Energy bounds for the spin-½ Heisenberg chain with bonds from the substitution A → AAB, B → ABA

An infinite chain has spins Sₙ of length ½ (ħ = 1). A bond of type A adds Sₙ·Sₙ₊₁ to H, and one of type B adds 0.5 Sₙ·Sₙ₊₁. The letters are those of the infinite word that A → AAB, B → ABA generates. Bound the ground-state energy per site, e.

Bounds are rounded outwards (lower ones down, upper ones up). Gaps come from the printed bounds.

The word begins AABAABABAAABAABABAAABABA. The letter counts transform by [[2, 2], [1, 1]], with leading eigenvalue 3, so A and B have frequencies 2/3 and 1/3. Counting longer words in the substituted ones gives theirs likewise. Share each term equally among the windows of three spins that hold it. H is the sum of the windows' operators, so e is at least the mean of their lowest levels.

bonds | frequency | operator | lowest level
AA | 1/3 | 0.5 S₁·S₂ + 0.5 S₂·S₃ | −0.5
AB | 1/3 | 0.5 S₁·S₂ + 0.25 S₂·S₃ | −(3 + 2√3)/16 ≈ −0.40401
BA | 1/3 | 0.25 S₁·S₂ + 0.5 S₂·S₃ | −(3 + 2√3)/16 ≈ −0.40401

So e ≥ −0.4361.

On four spins equal shares give −0.4571. Shares may depend on the word, if they still add up along the chain. These optimized and rounded ones do better:

bonds | frequency | operator | lowest level
AAA | 1/9 | 0.3 S₁·S₂ + 0.4 S₂·S₃ + 0.3 S₃·S₄ | −(5 + 2√7)/20 ≈ −0.5146
AAB | 2/9 | 0.3 S₁·S₂ + 0.7 S₂·S₃ + 0.25 S₃·S₄ | −(25 + 2√163)/80 ≈ −0.6317
ABA | 1/3 | 0 | 0
BAA | 2/9 | 0.25 S₁·S₂ + 0.7 S₂·S₃ + 0.3 S₃·S₄ | −(25 + 2√163)/80 ≈ −0.6317
BAB | 1/9 | 0.25 S₁·S₂ + S₂·S₃ + 0.25 S₃·S₄ | −(3 + 2√3)/8 ≈ −0.8080

So e ≥ −0.4278.

On five spins equal shares give −0.4200. These optimized and rounded ones do better:

bonds | frequency | operator | lowest level
AAAB | 1/9 | 0.25 S₁·S₂ + 0.45 S₂·S₃ + 0.6 S₃·S₄ + 0.2 S₄·S₅ | −0.71747
AABA | 2/9 | 0.05 S₁·S₂ + 0.1 S₂·S₃ + 0.05 S₃·S₄ + 0.05 S₄·S₅ | −0.12305
ABAA | 2/9 | 0.05 S₁·S₂ + 0.05 S₂·S₃ + 0.1 S₃·S₄ + 0.05 S₄·S₅ | −0.12305
ABAB | 1/9 | 0.05 S₁·S₂ + 0.15 S₂·S₃ + 0.45 S₃·S₄ + 0.1 S₄·S₅ | −0.39166
BAAA | 1/9 | 0.2 S₁·S₂ + 0.6 S₂·S₃ + 0.45 S₃·S₄ + 0.25 S₄·S₅ | −0.71747
BAAB | 1/9 | 0.2 S₁·S₂ + 0.8 S₂·S₃ + 0.8 S₃·S₄ + 0.2 S₄·S₅ | −(5 + 2√5)/10 ≈ −0.94721
BABA | 1/9 | 0.1 S₁·S₂ + 0.45 S₂·S₃ + 0.15 S₃·S₄ + 0.05 S₄·S₅ | −0.39166

So e ≥ −0.4065.

From above, cut the chain into blocks in symmetrized ground states, so that cut bonds average to zero. For example, open blocks have ground energies −0.750 for A, −0.375 for B, −1.616 for AAA, −1.286 for AAB, −1.526 for ABA and −1.000 for BAB. Optimized cuts give e ≤ −0.347 for blocks of up to 2 spins, −0.376 for 4, −0.385 for 6, −0.3866 for 8, −0.3884 for 10, −0.3890 for 12 and −0.3895 for 14. With up to six, the main blocks are ABAAA (30% of the spins), AABAA (22%) and AABA (18%). After 6 substitutions A and B become blocks of 729 and 729 spins that tile the chain with the frequencies of A and B. On them, matrix-product states of bond dimension 16 have energies of at most −285.65 and −286.04, so the mean energy over the mean length gives e ≤ −0.3920.

In the optimized lower bounds below, each window may pass to the next any operator on their common spins, which can beat the shares printed above. A gap is the distance to −0.3920, as a fraction of |e| ≈ 0.3920.

spins | words | equal shares | gap | optimized | gap | time
3 | 3 | −0.4361 | 11% | −0.4361 | 11% | 0.1 s
4 | 5 | −0.4571 | 17% | −0.4277 | 9.1% | 0.2 s
5 | 7 | −0.4200 | 7.1% | −0.406 | 3.6% | 0.4 s
6 | 9 | −0.427 | 8.9% | −0.405 | 3.3% | 0.5 s
7 | 11 | −0.413 | 5.4% | −0.3961 | 1.0% | 2 s
8 | 13 | −0.416 | 6.1% | −0.3956 | 0.92% | 5 s

Hence −0.3956 ≤ e ≤ −0.3920. The lower bound comes from the optimized windows of eight spins in this table, by a separate certificate that is not printed.